Building a superpotential for a spiked oscillator, one function at a time

In the continuum in three dimensions, H = −∇² + V(r) (ħ = 1, mass ½), with V(r) = r² + 10/r³. Bound the lowest level E with ℓ = 3 and with ℓ = 6 by factorizing H. Errors are relative to the kinetic energy.

Bounds are rounded outwards (lower ones down, upper ones up). Errors come from the printed numbers, unless stated otherwise.

For ℓ = 3 and any φ(r), let A = d/dr − 4/r + φ. On reduced radial functions H = A†A + L, where L = V + φ′ + 8φ/r − φ², so E ≥ inf L (Barta), as A†A ≥ 0. If the solution of Au = 0 has a finite norm and energy, it gives the upper bound ⟨L⟩. Maximizing inf L is a convex problem. Of 34 candidate terms, each step adds the one that does best and can be rounded and proved in interval arithmetic, with near ties going to the shorter formula. A few of the others, picked by rank, are compared with it, using unrounded and uncertified optima. The tables give each step's bounds, L at a few radii, and the time to round and prove the lower bound. Errors are measured from the middle of the node count's interval.

1. Alone, r leaves an error of 12%. Using r/√(100 + r²) instead would make it 1.1 times as large, and using r/(100 + r²) instead would make it 1.2 times as large. With φ = 0.9r, L = 10/r³ + 8.1 + 0.19r² ≥ 9.91, tightest at r ≈ 2.4. Here u = r⁴ exp(−0.45r²).
2. Adding 1/r^(3/2) removes 98% of the error. That gain would be 96% as large with e^(−r), 55% with 1/√r and 17% with √r. With φ = 0.993r − 1.363/r^(3/2), L = 8.142231/r³ − 8.8595/r^(5/2) + 2.706918/√r + 8.937 + 0.013951r² ≥ 10.3576, tightest at r ≈ 1.8 and 3.3. Here u = r⁴ exp(−2.726/√r − 0.4965r²).
3. Adding r e^(−r) removes 55% of the error. That gain would be 97% as large with r/(0.25 + r²), 80% with 1/√r and 64% with √r. With φ = 0.992r − 1.46/r^(3/2) + 0.122r e^(−r), L = 7.8684/r³ − 9.49/r^(5/2) + 2.89664/√r + 8.928 + 0.015936r² + 0.35624e^(−r)/√r + 1.098e^(−r) − 0.122r e^(−r) − 0.242048r²e^(−r) − 0.014884r²e^(−2r) ≥ 10.3615, tightest at r ≈ 1.6 and 2.6.
4. Adding r e^(−2r) removes 86% of the error. That gain would be 78% as large with e^(−r). With φ = 0.9973r − 1.622/r^(3/2) + 0.204r e^(−r) + 0.6426r e^(−2r), φ′ = 0.9973 + 2.433/r^(5/2) + 0.204(1 − r)e^(−r) + 0.6426(1 − 2r)e^(−2r) and L ≥ 10.36419, tightest at r ≈ 1.5, 2.5 and 4.0.
5. Adding r e^(−r²) removes 59% of the error. That gain would be 88% as large with r/(0.25 + r²). With φ = 0.99775r − 1.661/r^(3/2) + 0.2425r e^(−r) + 0.6766r e^(−2r) + 0.0262r e^(−r²), φ′ = 0.99775 + 2.4915/r^(5/2) + 0.2425(1 − r)e^(−r) + 0.6766(1 − 2r)e^(−2r) + 0.0262(1 − 2r²)e^(−r²) and L ≥ 10.36445, tightest at r ≈ 1.3, 1.9 and 2.7.

A validated node count gives 10.36463328 < E < 10.36463329, with a kinetic energy near 3.77.
step | lower | error | upper | error | L(1) | L(1.8) | L(2.3) | L(2.8) | L(4) | time
1 | 9.91 | 12% | 10.52 | 4.1% | 18.29 | 10.43 | 9.93 | 10.05 | 11.30 | 4 ms
2 | 10.3576 | 0.19% | 10.36477 | 0.0036% | 10.941 | 10.3578 | 10.3606 | 10.3597 | 10.3640 | 30 ms
3 | 10.3615 | 0.083% | 10.364661 | 0.00074% | 10.618 | 10.3628 | 10.3624 | 10.3622 | 10.4011 | 60 ms
4 | 10.36419 | 0.012% | 10.3646363 | 0.000080% | 10.4278 | 10.36443 | 10.36423 | 10.36423 | 10.36421 | 0.1 s
5 | 10.36445 | 0.0049% | 10.36463420 | 0.000024% | 10.3818 | 10.36447 | 10.36451 | 10.36447 | 10.36547 | 0.1 s

Refitting without one term multiplies the final unrounded error by 2700 (r), 86 (1/r^(3/2)), 14 (r e^(−r)), 13 (r e^(−2r)) and 2.4 (r e^(−r²)). At step 5 the dual optimum (uncertified), the lowest-energy distribution that these terms can't rule out, puts probabilities 0.050, 0.456, 0.489 and 0.005 at r ≈ 1.28, 1.92, 2.69 and 5.66. Its ⟨r⟩ ≈ 2.28 and ⟨V⟩ ≈ 6.60 compare with the true 2.29 and 6.60.

For ℓ = 6, L = V + φ′ + 14φ/r − φ².

1. Alone, r leaves an error of 2.1%. Using r/√(100 + r²) instead would make it 1.5 times as large, and using r/(100 + r²) instead would make it 2.0 times as large. With φ = 0.96r, L = 10/r³ + 14.4 + 0.0784r² ≥ 15.46, tightest at r ≈ 2.9. Here u = r⁷ exp(−0.48r²).
2. Adding 1/r^(3/2) removes 98% of the error. That gain would be 87% as large with r e^(−0.25r²). With φ = 0.9984r − 0.704/r^(3/2), L = 9.504384/r³ − 8.8/r^(5/2) + 1.4057472/√r + 14.976 + 0.00319744r² ≥ 15.6028, tightest at r ≈ 2.5 and 4.6. Here u = r⁷ exp(−1.408/√r − 0.4992r²).
3. Adding e^(−2r) removes 86% of the error. That gain would be 89% as large with r/(0.25 + r²). With φ = 0.9977r − 0.69/r^(3/2) − 0.62e^(−2r), L = 9.5239/r³ − 8.625/r^(5/2) + 1.376826/√r + 14.9655 + 0.00459471r² − 0.8556e^(−2r)/r^(3/2) − 8.68e^(−2r)/r + 1.24e^(−2r) + 1.237148r e^(−2r) − 0.3844e^(−4r) ≥ 15.60588, tightest at r ≈ 2.1 and 3.1.

A validated node count gives 15.60637624 < E < 15.60637625, with a kinetic energy near 7.08.
step | lower | error | upper | error | L(2) | L(2.3) | L(2.8) | L(3.3) | L(4) | time
1 | 15.46 | 2.1% | 15.6157 | 0.13% | 15.96 | 15.64 | 15.47 | 15.53 | 15.81 | 5 ms
2 | 15.6028 | 0.051% | 15.606401 | 0.00035% | 15.6152 | 15.6041 | 15.6033 | 15.6043 | 15.6035 | 20 ms
3 | 15.60588 | 0.0070% | 15.6063776 | 0.000019% | 15.60610 | 15.60597 | 15.60598 | 15.60595 | 15.60802 | 50 ms

At step 3 the dual optimum (uncertified), the lowest-energy distribution that these terms can't rule out, puts probabilities 0.32 and 0.68 at r ≈ 2.1 and 3.1. Its ⟨r⟩ ≈ 2.78 and ⟨V⟩ ≈ 8.52 compare with the true 2.78 and 8.52.

These factorizations alone put the excitation energy between 5.24124 and 5.24193.